Gap at charge neutrality of a Dirac cone in a square superlattice with plane group p4mm

In the infinite plane, H = σ·p + U + mσz with p = −i∇ and

U = −0.5 C₂ + 0.2 C₃
m = 0.3 − 0.2 C₁
C₁ = cos x + cos y
C₂ = cos x cos y
C₃ = cos 2x cos y + cos x cos 2y

The coordinates are the phases of the reciprocal basis vectors b₁ and b₂, the second anticlockwise of the first, and energies are in units of ħ|b₁| times the cone's velocity. Reciprocal vectors G = (h, j) have integer entries, and |G|² = h² + j². Number the bands in order as …, −1, 1, …, continuing from the bare cones. Bound Δ = min E₁(k) − max E₋₁(k).

Bounds, including those on ‖W‖ and |k| below, are rounded outwards (lower ones down, upper ones up). Percentages and bounds on Δ come from the printed numbers.

Subdivision and term-by-term estimates bound the two entries of W = U + mσz: −0.26 ≤ 0.3 − 0.2 C₁ − 0.5 C₂ + 0.2 C₃ ≤ 0.86 and −1.6 ≤ −0.3 + 0.2 C₁ − 0.5 C₂ + 0.2 C₃ ≤ 0.21. So ‖W‖ ≤ 1.6.

H has no lowest level, so a truncated matrix A gives no bound by itself. In the window |E| < 0.72, and for |k| ≤ 0.708, an omitted wave keeps a margin d = |G| − 0.708 − 1.6 − 0.72. If every d is positive, the omitted block of H − E has an inverse between ±1/d, even while W is being switched on. So by the Schur complement, with N states kept, bands −1 and 1 lie between levels N/2 and N/2 + 1 of A − R and the same levels of A + R, where R = Σ W|p⟩⟨p|W/d over the omitted states. A bound counts only if it falls inside the window. Where a coarse search puts the edges:

states | least d | E₋₁ at Γ, in A | certified | E₁ at Γ, in A | certified
18 | (√4 − 0.708) − 2.32 ≈ −1.03 | −0.2574 | no bound | 0.2614 | no bound
42 | (√8 − 0.708) − 2.32 ≈ −0.20 | −0.2564 | no bound | 0.2602 | no bound
90 | (√16 − 0.708) − 2.32 ≈ 0.97 | −0.25590 | [−0.25595, −0.25586] | 0.25999 | [0.25995, 0.26004]

In A, E₋₁ is too low with 18 or 42 states, and E₁ is too high with 18 or 42 states. The lattice's symmetries, with the spin turned to match and time reversed for each reflection, leave 1/8 of the zone, a triangle with corners Γ = (0, 0), X = (1/2, 0) and M = (1/2, 1/2).

k | bare cones | E₋₁ | E₁
Γ | 0, 0 | [−0.256, −0.255] | [0.259, 0.261]
X | −0.50, 0.50 | [−0.468, −0.466] | [0.458, 0.459]
M | −0.71, 0.71 | [−0.621, −0.619] | [0.589, 0.590]

A is affine in k. On a triangle, the top Ritz value of A + R in the centre's states up to band −1 is convex, and so greatest at a corner. Six triangles give E₋₁ ≤ −0.248:

corners | top Ritz value there
Γ, (1/8, 0), (1/16, 1/16) | −0.248, −0.273, −0.265
(1/16, 1/16), (1/8, 0), (1/8, 1/8) | −0.265, −0.273, −0.297
(1/8, 0), (1/4, 0), (1/8, 1/8) | −0.276, −0.332, −0.290
(1/8, 1/8), (1/4, 0), (1/4, 1/4) | −0.296, −0.319, −0.397
(1/4, 0), X, (1/4, 1/4) | −0.331, −0.451, −0.374
(1/4, 1/4), X, M | −0.398, −0.410, −0.591

For E₁, add to A − R a large multiple of the projector on the centre's states up to band −1. By its rank, the least eigenvalue is still at most the level that bounds E₁. That is concave, and so least at a corner. Six triangles give E₁ ≥ 0.252:

corners | least eigenvalue there
Γ, (1/8, 0), (1/16, 1/16) | 0.252, 0.277, 0.269
(1/16, 1/16), (1/8, 0), (1/8, 1/8) | 0.269, 0.277, 0.300
(1/8, 0), (1/4, 0), (1/8, 1/8) | 0.279, 0.335, 0.293
(1/8, 1/8), (1/4, 0), (1/4, 1/4) | 0.299, 0.322, 0.397
(1/4, 0), X, (1/4, 1/4) | 0.334, 0.442, 0.375
(1/4, 1/4), X, M | 0.398, 0.402, 0.560

Conversely, E₋₁ ≥ −0.25595 at Γ and E₁ ≤ 0.26004 there too, so Δ ≤ 0.51599. The slack is the distance to that, as a share of its size. Now bisect the worst cell repeatedly, each half keeping its parent's bound if that is better.

triangles | max E₋₁ ≤ | min E₁ ≥ | Δ ≥ | slack | time
6 + 6 | −0.248 | 0.252 | 0.500 | 3.1% | 0.2 s
24 + 24 | −0.25586 | 0.25995 | 0.51581 | 0.035% | 0.8 s

So 0.51581 ≤ Δ ≤ 0.51599. Discarding the cells whose bounds rule them out puts the maximum within 0.012 of Γ and the minimum within 0.016 of Γ, up to symmetry.